The curvature of the energy in N for the spin-1/2 XXZ model on a graph of five sites and five bonds

The bonds ⟨ij⟩ are 1–2, 2–3, 2–4, 2–5, 4–5. H = Σ J [Δ SᵢᶻSⱼᶻ − SᵢˣSⱼˣ − SᵢʸSⱼʸ], in the sector whose total Sᶻ is N below its maximum. With E(N) the lowest eigenvalue, is G = E(N + 1) + E(N − 1) − 2E(N) positive?
  (a) N = 2; J = 4; Δ = −2
  (b) N = 2; J = 4; Δ = 3

Bounds are rounded outwards (lower ones down, upper ones up). Percentages come from the rounded numbers as printed.

(a) Take N = 1. No off-diagonal element is positive, so by Perron–Frobenius some ground state is nonnegative and has every symmetry. Up to the site permutations (1 3) and (4 5), the amplitudes (with their weights) are ψ₁ on ↓↑↑↑↑ (2), ψ₂ on ↑↓↑↑↑ (1), ψ₃ on ↑↑↑↓↑ (2). The weight w counts the configurations that share an amplitude. H is symmetric for the squared norm Σ wψ², and ⟨H⟩ = Σ wψ(Hψ)/Σ wψ². On the amplitudes, H acts as
  (Hψ)₁ = −6ψ₁ − 2ψ₂
  (Hψ)₂ = −4ψ₁ + 6ψ₂ − 4ψ₃
  (Hψ)₃ = −2ψ₂ − 4ψ₃
For any positive ψ, the lowest level is a weighted average of the entry-by-entry ratios Hψ/ψ, as the overlap of ψ with that nonnegative ground state shows. So the least ratio is a lower bound (Barta), while ⟨H⟩ is an upper bound. ψ = (37, 15, 11) gives Hψ = (−252, −102, −74), with ratios of about −6.81, −6.8, −6.73. The least gives E(1) ≥ −252/37 ≥ −6.8109, and ⟨H⟩ = (−18648 − 1530 − 1628)/(2738 + 225 + 242) ≤ −6.8037.

Take N = 2. The amplitudes (with their weights) are ψ₁ on ↓↓↑↑↑ (2), ψ₂ on ↓↑↓↑↑ (1), ψ₃ on ↓↑↑↓↑ (4), ψ₄ on ↑↓↑↓↑ (2), ψ₅ on ↑↑↑↓↓ (1). Now
  (Hψ)₁ = 2ψ₁ − 2ψ₂ − 4ψ₃
  (Hψ)₂ = −4ψ₁ − 2ψ₂
  (Hψ)₃ = −2ψ₁ − 2ψ₄
  (Hψ)₄ = −4ψ₃ + 4ψ₄ − 2ψ₅
  (Hψ)₅ = −4ψ₄ − 2ψ₅
ψ = (23, 39, 17, 14, 24) gives Hψ = (−100, −170, −74, −60, −104), with ratios of about −4.35, −4.36, −4.35, −4.29, −4.33. The least gives E(2) ≥ −170/39 ≥ −4.3590, and ⟨H⟩ = (−4600 − 6630 − 5032 − 1680 − 2496)/(1058 + 1521 + 1156 + 392 + 576) ≤ −4.3457.

Take N = 3. The amplitudes (with their weights) are ψ₁ on ↓↓↓↑↑ (1), ψ₂ on ↓↓↑↓↑ (4), ψ₃ on ↓↑↓↓↑ (2), ψ₄ on ↓↑↑↓↓ (2), ψ₅ on ↑↓↑↓↓ (1). Now
  (Hψ)₁ = −2ψ₁ − 4ψ₃
  (Hψ)₂ = −2ψ₃ − 2ψ₄
  (Hψ)₃ = −2ψ₁ − 4ψ₂ + 4ψ₃
  (Hψ)₄ = −4ψ₂ + 2ψ₄ − 2ψ₅
  (Hψ)₅ = −4ψ₄ − 2ψ₅
ψ = (24, 17, 14, 23, 39) gives Hψ = (−104, −74, −60, −100, −170), with ratios of about −4.33, −4.35, −4.29, −4.35, −4.36. The least gives E(3) ≥ −170/39 ≥ −4.3590, and ⟨H⟩ = (−2496 − 5032 − 1680 − 4600 − 6630)/(576 + 1156 + 392 + 1058 + 1521) ≤ −4.3457.

Hence G ≥ −4.359 − 6.8109 − 2·(−4.3457) = −2.4785 and G ≤ −4.3457 − 6.8037 − 2·(−4.359) = −2.4314, a range of 1.9% of the uncertified numerical value −2.458. So G < 0, and N = 2 minimizes E − μN at no chemical potential μ.

(b) Take N = 1. Up to the site permutations (1 3) and (4 5), the amplitudes (with their weights) are ψ₁ on ↓↑↑↑↑ (2), ψ₂ on ↑↓↑↑↑ (1), ψ₃ on ↑↑↑↓↑ (2). Now
  (Hψ)₁ = 9ψ₁ − 2ψ₂
  (Hψ)₂ = −4ψ₁ − 9ψ₂ − 4ψ₃
  (Hψ)₃ = −2ψ₂ + ψ₃
ψ = (4, 38, 7) gives Hψ = (−40, −386, −69), with ratios of about −10, −10.16, −9.86. The least gives E(1) ≥ −193/19 ≥ −10.1579, and ⟨H⟩ = (−320 − 14668 − 966)/(32 + 1444 + 98) = −7977/787 ≤ −10.1359.

Take N = 2. The amplitudes (with their weights) are ψ₁ on ↓↓↑↑↑ (2), ψ₂ on ↓↑↓↑↑ (1), ψ₃ on ↓↑↑↓↑ (4), ψ₄ on ↑↓↑↓↑ (2), ψ₅ on ↑↑↑↓↓ (1). Now
  (Hψ)₁ = −3ψ₁ − 2ψ₂ − 4ψ₃
  (Hψ)₂ = −4ψ₁ + 3ψ₂
  (Hψ)₃ = −2ψ₁ − 5ψ₃ − 2ψ₄
  (Hψ)₄ = −4ψ₃ − 11ψ₄ − 2ψ₅
  (Hψ)₅ = −4ψ₄ + 3ψ₅
ψ = (5, 2, 11, 37, 10) gives Hψ = (−63, −14, −139, −471, −118), with ratios of about −12.6, −7, −12.64, −12.73, −11.8. The least gives E(2) ≥ −471/37 ≥ −12.7298, and ⟨H⟩ = (−630 − 28 − 6116 − 34854 − 1180)/(50 + 4 + 484 + 2738 + 100) = −5351/422 ≤ −12.6800.

Take N = 3. The amplitudes (with their weights) are ψ₁ on ↓↓↓↑↑ (1), ψ₂ on ↓↓↑↓↑ (4), ψ₃ on ↓↑↓↓↑ (2), ψ₄ on ↓↑↑↓↓ (2), ψ₅ on ↑↓↑↓↓ (1). Now
  (Hψ)₁ = 3ψ₁ − 4ψ₃
  (Hψ)₂ = −5ψ₂ − 2ψ₃ − 2ψ₄
  (Hψ)₃ = −2ψ₁ − 4ψ₂ − 11ψ₃
  (Hψ)₄ = −4ψ₂ − 3ψ₄ − 2ψ₅
  (Hψ)₅ = −4ψ₄ + 3ψ₅
ψ = (10, 11, 37, 5, 2) gives Hψ = (−118, −139, −471, −63, −14), with ratios of about −11.8, −12.64, −12.73, −12.6, −7. The least gives E(3) ≥ −471/37 ≥ −12.7298, and ⟨H⟩ = (−1180 − 6116 − 34854 − 630 − 28)/(100 + 484 + 2738 + 50 + 4) = −5351/422 ≤ −12.6800.

Hence G ≥ −12.7298 − 10.1579 − 2·(−12.68) = 2.4723 and G ≤ −12.68 − 10.1359 − 2·(−12.7298) = 2.6437, a range of 6.7% of the numerical value 2.548. So G > 0, and at any chemical potential μ strictly between −2.5221 and −0.0498, E − μN is lower at N = 2 than at 1 or 3.